A parabolic quantum dot with Rashba coupling in a magnetic field

An electron in the continuum plane has H = ½π² + 2r² + 1.5(σ_xπ_y − σ_yπ_x) + σ_z, with π = p + 1.5(−y, x) for a field B = 3, Pauli matrices σ and ħ = m = e = 1. Enclose E, the lowest level with J = L_z + σ_z/2 = 1/2.

Bounds, including intermediate ones, are rounded outwards (lower ones down, upper ones up). Relative gaps and percentages come from the printed numbers.

The Fock–Darwin frequencies are Ω = √(4 + 2.25) = 2.5 and Ω ± B/2 = 4 and 1. With n₊ and n₋ circular quanta, L_z = n₊ − n₋ and the energy is 2.5 + 4n₊ + n₋ + σ_z. The coupling raises n₊ while turning ↑ to ↓, with the squared element (1.5·4)²(n₊ + 1)/2.5 = 14.4(n₊ + 1), and raises n₋ while turning ↓ to ↑, with 0.9(n₋ + 1). The sector is a chain with energies aᵢ and bonds bᵢ from i to i + 1:
i | n₊, n₋, spin | aᵢ | bᵢ²
0 | 0, 0, ↑ | 3.5 | 14.4
1 | 1, 0, ↓ | 5.5 | 0.9
2 | 1, 1, ↑ | 8.5 | 28.8
3 | 2, 1, ↓ | 10.5 | 1.8
4 | 2, 2, ↑ | 13.5 | 43.2
5 | 3, 2, ↓ | 15.5 | 2.7
6 | 3, 3, ↑ | 18.5 | 57.6
7 | 4, 3, ↓ | 20.5 | 3.6

Read as a gauge field, the coupling costs 2.25, and the diamagnetic inequality gives H ≥ 2 − 2.25 − 1 = −1.25. Completing a square on each mode instead leaves 2.5 + 1 − 3.6 for ↑ and 2.5 − 1 − 0.9 for ↓, so H ≥ −0.1.

Cutting the chain gives upper bounds. For lower bounds, Cauchy–Schwarz trades each bond b of the tail for shifts −w and −b²/w of its two sites. If the tail then stays above ε, there are at most as many levels below ε as negative pivots dᵢ = aᵢ − ε − bᵢ²/dᵢ₊₁.

Keep 3 sites, with w alternating between 3 and 0.19 from b₂ on. Site 3 becomes 10.5 − 0.19 − 28.8/3 ≥ 0.710, and site 4 becomes 13.5 − 3 − 1.8/0.19 ≥ 1.026. Every two sites these rise by 0.20 and 0.26. At ε = 0.507:
  d₂ = 7.993 − 3 ≈ 4.993
  d₁ = 4.993 − 0.9/4.993 ≈ 4.81275
  d₀ = 2.993 − 14.4/4.81275 ≈ 0.00095
With no negative pivots, E ≥ 0.507. The plain cut at ε = 0.534 has
  d₂ = 7.966
  d₁ = 4.966 − 0.9/7.97 ≈ 4.853
  d₀ = 2.966 − 14.4/4.853 ≈ −0.0012
With one negative pivot, E ≤ 0.534.

Keep 6 sites, with w alternating between 0.19 and 3 from b₅ on. Site 6 becomes 18.5 − 3 − 2.7/0.19 ≥ 1.2894736, and site 7 becomes 20.5 − 0.19 − 57.6/3 ≥ 1.1100000. Every two sites these rise by 0.26 and 0.20. At ε = 0.5084528:
  d₅ = 14.9915472 − 0.19 ≈ 14.8015472
  d₄ = 12.9915472 − 43.2/14.8015472 ≈ 10.072933395
  d₃ = 9.9915472 − 1.8/10.072933395 ≈ 9.8128504957
  d₂ = 7.9915472 − 28.8/9.8128504957 ≈ 5.056620186
  d₁ = 4.9915472 − 0.9/5.056620186 ≈ 4.8135627031
  d₀ = 2.9915472 − 14.4/4.8135627031 ≈ 0.0000000055
With no negative pivots, E ≥ 0.5084528. The plain cut at ε = 0.5084554 has
  d₅ = 14.9915446
  d₄ = 12.9915446 − 43.2/14.9915446 ≈ 10.109920248
  d₃ = 9.9915446 − 1.8/10.109920248 ≈ 9.813501652
  d₂ = 7.9915446 − 28.8/9.813501652 ≈ 5.056812328
  d₁ = 4.9915446 − 0.9/5.056812328 ≈ 4.8135668659
  d₀ = 2.9915446 − 14.4/4.8135668659 ≈ −0.0000000074
With one negative pivot, E ≤ 0.5084554.

In exact arithmetic, with gaps relative to the oscillator energy 2.5:
sites | first w | lower | upper | relative gap | seconds
1 | 3 | 0.4 | 3.6 | 1.3 | 0.03
2 | 0.19 | 0.503 | 0.576 | 0.029 | 0.04
3 | 3 | 0.507 | 0.534 | 0.011 | 0.05
4 | 0.19 | 0.50840 | 0.50915 | 3.0e-4 | 0.04
5 | 3 | 0.50844 | 0.50862 | 7.2e-5 | 0.04
6 | 0.19 | 0.5084528 | 0.5084554 | 1.0e-6 | 0.04
8 | 0.19 | 0.5084529555 | 0.5084529602 | 1.9e-9 | 0.05

The eigenstate's weights on sites 0 to 5 are about 0.6060, 0.3766, 0.0133, 0.0040, 7.0e-5 and 1.4e-5 (uncertified). They give ⟨σ_z⟩ ≈ 0.239. Second-order perturbation theory from site 0 gives 3.5 − 14.4/2 ≈ −3.700, which is below the best lower bound by 168% of 2.5.

The lowest level at six values of J:
J | without the coupling | lower | upper
3/2 | 7.5 | 2.97626 | 2.97627
1/2 | 3.5 | 0.50845 | 0.50846
−1/2 | 1.5 | 0.71983 | 0.71984
−3/2 | 2.5 | 1.37562 | 1.37563
−5/2 | 3.5 | 2.10634 | 2.10636
−7/2 | 4.5 | 2.87649 | 2.87650
Of these, J = 1/2 is the lowest.